Effective mass along ∇z from the ground state's density, in a tetragonal lattice with space group P4/n

In the infinite continuum, H = −∇² + (∇²√ρ)/√ρ has ground state √ρ, where

ρ = 1 + 0.5 C₁ − 0.4 C₂
C₁ = sin x sin y cos z
C₂ = sin(2x + y) sin z + sin(x − 2y) sin z

The coordinates are the phases of the reciprocal basis vectors, in which ∇² = ∂x² + ∂y² + 1.5∂z². For small k along ∇z the lowest band is φ|k|². Bound φ = m/m*, which is also a mean-field condensate's superfluid fraction at this density.

Bounds are rounded outwards (lower ones down, upper ones up). Percentages come from the printed numbers.

For periodic u, the state √ρ exp(iκ(z + u)) has energy κ²J, where J = ⟨ρ|∇(z + u)|²⟩ is a mean over the cell. The best u is exact to order κ², so φ = min J/1.5. Subdividing the cell proves 0.05 ≤ ρ ≤ 1.95, so φ ≥ 0.05. By Cauchy–Schwarz, any conserved current also gives a lower bound. A uniform one gives φ ≥ 1/⟨1/ρ⟩ ≥ 0.84, and straight streamlines (Leggett) the mean of each line's harmonic mean, φ ≥ 0.87. At fixed z, ρ averages to 1, so no u(z) improves on φ ≤ 1.

Any u has a residual r = ∇·ρ∇(z + u), and correcting it would lower J by exactly ⟨r (−∇·ρ∇)⁻¹ r⟩. Replacing ρ there by its extremes puts the minimum between J − R/0.05 and J − R/1.95, where R = ⟨r (−∇²)⁻¹ r⟩. These 15 waves are needed, with −∇²f = tf:

wave | t | mean square
f₁ = sin x sin y sin z | 3.5 | 1/8
f₂ = sin(2x + y) cos z + sin(x − 2y) cos z | 6.5 | 1/2
f₃ = sin x + sin y | 1 | 1
f₄ = sin(2x − y) − sin(x + 2y) | 5 | 1
f₅ = sin 2z | 6 | 1/2
f₆ = sin x cos 2z + sin y cos 2z | 7 | 1/2
f₇ = sin 3x + sin 3y | 9 | 1
f₈ = cos 2x sin 2z + cos 2y sin 2z | 10 | 1/2
f₉ = sin(2x − y) cos 2z − sin(x + 2y) cos 2z | 11 | 1/2
f₁₀ = sin(3x + 2y) − sin(2x − 3y) | 13 | 1
f₁₁ = cos 2x cos 2y sin 2z | 14 | 1/8
f₁₂ = sin 3x cos 2z + sin 3y cos 2z | 15 | 1/2
f₁₃ = cos(3x − y) sin 2z − cos(x + 3y) sin 2z | 16 | 1/2
f₁₄ = sin(3x + 2y) cos 2z − sin(2x − 3y) cos 2z | 19 | 1/2
f₁₅ = cos(4x + 2y) sin 2z + cos(2x − 4y) sin 2z | 26 | 1/2

∇z·∇C₁ = −1.5 f₁ and ∇z·∇C₂ = 1.5 f₂. So u = 0 has r = −0.75 f₁ − 0.6 f₂ and R = 0.75²×(1/8)/3.5 + 0.6²×(1/2)/6.5 ≈ 0.04778, giving 0.362 ≤ φ ≤ 0.984, which gains nothing from below. Next vary u in f₁ and f₂.

−∇·(C₁∇f₁) = (3/8) f₅ − (5/8) f₈ + (7/8) f₁₁
−∇·(C₂∇f₁) = (1/8) f₃ − (1/8) f₄ + (1/4) f₆ + (3/8) f₇ + (1/2) f₉ − (5/8) f₁₀ − (3/4) f₁₂ + f₁₄
−∇·(C₁∇f₂) = −(1/4) f₃ − (1/2) f₄ − (5/8) f₆ + (3/4) f₇ − (7/8) f₉ − f₁₀ + (9/8) f₁₂ − (11/8) f₁₄
−∇·(C₂∇f₂) = (3/2) f₅ − 4 f₁₃ − (13/4) f₁₅

With coefficients c₁ and c₂, J = 1.5 + 0.1875 c₁ + 0.6 c₂ + 0.4375 c₁² + 3.25 c₂². Near its minimum, u = −0.21 f₁ − 0.09 f₂ has J ≈ 1.4522 and
r = −0.015 f₁ − 0.015 f₂ − 0.02175 f₃ − 0.012 f₄ − 0.014625 f₅ − 0.049125 f₆ + 0.00225 f₇ − 0.065625 f₈ − 0.081375 f₉ + 0.0075 f₁₀ + 0.091875 f₁₁ + 0.113625 f₁₂ + 0.144 f₁₃ − 0.145875 f₁₄ + 0.117 f₁₅.
Then R ≈ 0.00322 (its largest parts being 20% from f₁₃, 17% from f₁₄ and 15% from f₃), so 0.925 ≤ φ ≤ 0.968. The best u has the symmetry of ∇z·∇ρ, and all such waves up to a cutoff give:

symmetrized waves in u | J/1.5 ≤ | φ ≥ | φ ≤ | width/(1 − φ) | time
10 with t ≤ 6.5 | 0.968 | 0.929 | 0.967 | 110% | 1 ms
22 with t ≤ 13 | 0.968 | 0.937 | 0.967 | 87% | 1 ms
49 with t ≤ 23 | 0.9659 | 0.9589 | 0.9657 | 20% | 1 ms
110 with t ≤ 39.5 | 0.96546 | 0.96461 | 0.96544 | 2.4% | 2 ms
244 with t ≤ 66.5 | 0.96540 | 0.96527 | 0.96540 | 0.38% | 5 ms
480 with t ≤ 106 | 0.965390 | 0.965367 | 0.965390 | 0.066% | 18 ms

So 1.035850 ≤ m*/m ≤ 1.035876. Second order in ρ − 1 gives 1 − 0.04778/1.5, which is provably too high, by about 8.0% of 1 − φ. Along ∇x, φ lies in [0.9566, 0.9572], so that direction is heavier.

Changing the modulation gives:

ρ | second order | certified φ
1 + 0.25 C₁ − 0.2 C₂ | 0.9920 | [0.9918, 0.9919]
1 − 0.4 C₂ | 0.9815 | [0.9805, 0.9806]
1 + 0.5 C₁ | 0.9866 | [0.9862, 0.9863]